A one-dimensional cluster A₃B₂ with contact forces

The real line holds three bosons A of mass 3 and two bosons B of mass 1. H = Σpᵢ²/2mᵢ + Σgᵢⱼδ(xᵢ − xⱼ) over ten pairs (ħ = 1), where g(AA) = −3, g(AB) = −3 and g(BB) = −1. Is A₃B₂ stable, and where is the bottom E of its spectrum?

Decimal bounds, including those on the margin of stability, are rounded outwards (lower ones down, upper ones up). Percentages come from the printed bounds.

A pair of reduced mass μ has the cusp exp(−κ|x|), with κ = −μg: κ(AA) = 3 × 3/2 = 9/2, κ(AB) = 3 × 3/4 = 9/4 and κ(BB) = 1 × 1/2 = 1/2. So A₂ is bound at −½ × 9/2 × 3 = −27/4, AB is bound at −½ × 9/4 × 3 = −27/8 and B₂ is bound at −½ × 1/2 × 1 = −1/4.

Hall–Post: the internal kinetic energy is the sum of the pairs' relative ones with weights (mᵢ + mⱼ)/11, and each weight divides that pair's energy. That gives E ≥ −3 × (27/4)/(6/11) − 6 × (27/8)/(4/11) − (1/4)/(2/11) = −1507/16 = −94.1875.

Barta: E is at least the least Hψ/ψ of any positive ψ. The product ψ of the ten cusps cancels every δ, and decays in each gap at the rate a = Σκ of the pairs spanning it. With vᵢ = −∂ᵢ ln ψ/mᵢ, the six orderings up to reflection have
ordering | a | v | Hψ/ψ = −Σ½mv² | probability, rounded to sum to 1
AAABB | 27/2, 18, 27/2, 29/4 | −9/2, −3/2, 3/2, 25/4, 29/4 | −243/8 − 27/8 − 27/8 − 625/32 − 841/32 = −1327/16 | 0.2325
AABAB | 27/2, 18, 65/4, 29/4 | −9/2, −3/2, 7/4, 3, 29/4 | −243/8 − 27/8 − 49/32 − 27/2 − 841/32 = −1201/16 | 0.1932
AABBA | 27/2, 18, 65/4, 27/2 | −9/2, −3/2, 7/4, 11/4, 9/2 | −243/8 − 27/8 − 49/32 − 121/32 − 243/8 = −1111/16 | 0.1037
ABAAB | 27/2, 65/4, 65/4, 29/4 | −9/2, −11/4, 0, 3, 29/4 | −243/8 − 121/32 − 27/2 − 841/32 = −1183/16 | 0.2140
ABABA | 27/2, 65/4, 65/4, 27/2 | −9/2, −11/4, 0, 11/4, 9/2 | −243/8 − 121/32 − 121/32 − 243/8 = −1093/16 | 0.0574
BAAAB | 29/4, 65/4, 65/4, 29/4 | −29/4, −3, 0, 3, 29/4 | −841/32 − 27/2 − 27/2 − 841/32 = −1273/16 | 0.1992
The least value, in AAABB, proves E ≥ −1327/16 = −82.9375. The probabilities go as 1/Πa, halved for ABABA and BAAAB with no separate mirror image, and averaging with their unrounded values gives E ≤ −76.5778.

The v need not be a gradient. Squaring ∂ᵢ + mᵢvᵢ proves E ≥ −max Σ½mv² whenever the separation speeds of two neighbours, before and after their exchange, add up to at least −2g: 6 for AA, 6 for AB and 2 for BB. The optimum rounds to this, with v reversed and negated in mirror images.
ordering | v | Σ½mv²
AAABB | −4.41, −1.41, 1.59, 5.87, 6.87 | 76.77335
AABAB | −4.56, −1.56, 1.54, 3.26, 7.04 | 76.7488
AABBA | −4.64, −1.64, 1.64, 2.64, 4.86 | 76.5878
ABAAB | −4.71, −2.76, 0.14, 3.14, 7.05 | 76.755
ABABA | −4.81, −2.72, 0, 2.72, 4.81 | 76.8067
BAAAB | −7.05, −3, 0, 3, 7.05 | 76.7025
In AAABB, for instance, AA has 2 × 3 = 6, AB has 4.28 + 1.72 = 6 with AABAB and BB has 2 × 1 = 2. Hence E ≥ −76.8067.

For an upper bound, let the rate in a gap depend freely on the two groups that it separates: a = 13.7 for A–A₂B₂, 7 for B–A₃B, 18 for A₂–AB₂, 16.4 for AB–A₂B and 13 for B₂–A₃.
ordering | probability, rounded to sum to 1 | v | Σ½mv² | contacts Σga
AAABB | 0.2414 | −137/30, −43/30, 5/3, 6, 7 | 81.03 | −41.1 − 54 − 39 − 7 = −141.1
AABAB | 0.1914 | −137/30, −43/30, 1.6, 47/15, 7 | 74.87 | −41.1 − 54 − 49.2 − 21 = −165.3
AABBA | 0.0978 | −137/30, −43/30, 1.6, 2.7, 137/30 | 70.57 | −41.1 − 54 − 16.4 − 41.1 = −152.6
ABAAB | 0.2101 | −137/30, −2.7, 0, 47/15, 7 | 74.15 | −41.1 − 49.2 − 49.2 − 21 = −160.5
ABABA | 0.0537 | −137/30, −2.7, 0, 2.7, 137/30 | 69.85 | −41.1 − 49.2 − 49.2 − 41.1 = −180.6
BAAAB | 0.2056 | −7, −47/15, 0, 47/15, 7 | 78.45 | −21 − 49.2 − 49.2 − 21 = −140.4
The unrounded entries give E ≤ −76.6545, and sums of 3, 8 and 24 such functions, with identical particles told apart and then symmetrized, give −76.6656, −76.6809 and −76.6842 (3.2 s).

Against E ≤ −76.6842, relative gaps are 23% for Hall–Post, 8.2% for Barta and 0.066% for the unrounded v, whose bound is −76.7348 (20 ms). Uncertified, the optimum's multipliers (and the trial state) give probability 0.252 (0.246) to AAABB, 0.207 (0.210) to ABAAB and 0.208 (0.204) to BAAAB, the trial state's three likeliest orderings, while ⟨δ⟩ is 7.24 (7.26) for AA, 4.72 (4.70) for AB and 3.31 (3.31) for BB.

The same bound on the fragments gives thresholds of at least −49.8739 for B + A₃B, at least −31.4619 for A + A₂B₂, −109/4 for B₂ + A₃, at least −21.1296 for AB + A₂B and at least −14.9411 for A₂ + AB₂. So A₃B₂ is stable, by at least 26.8103, or about 35% of |E|.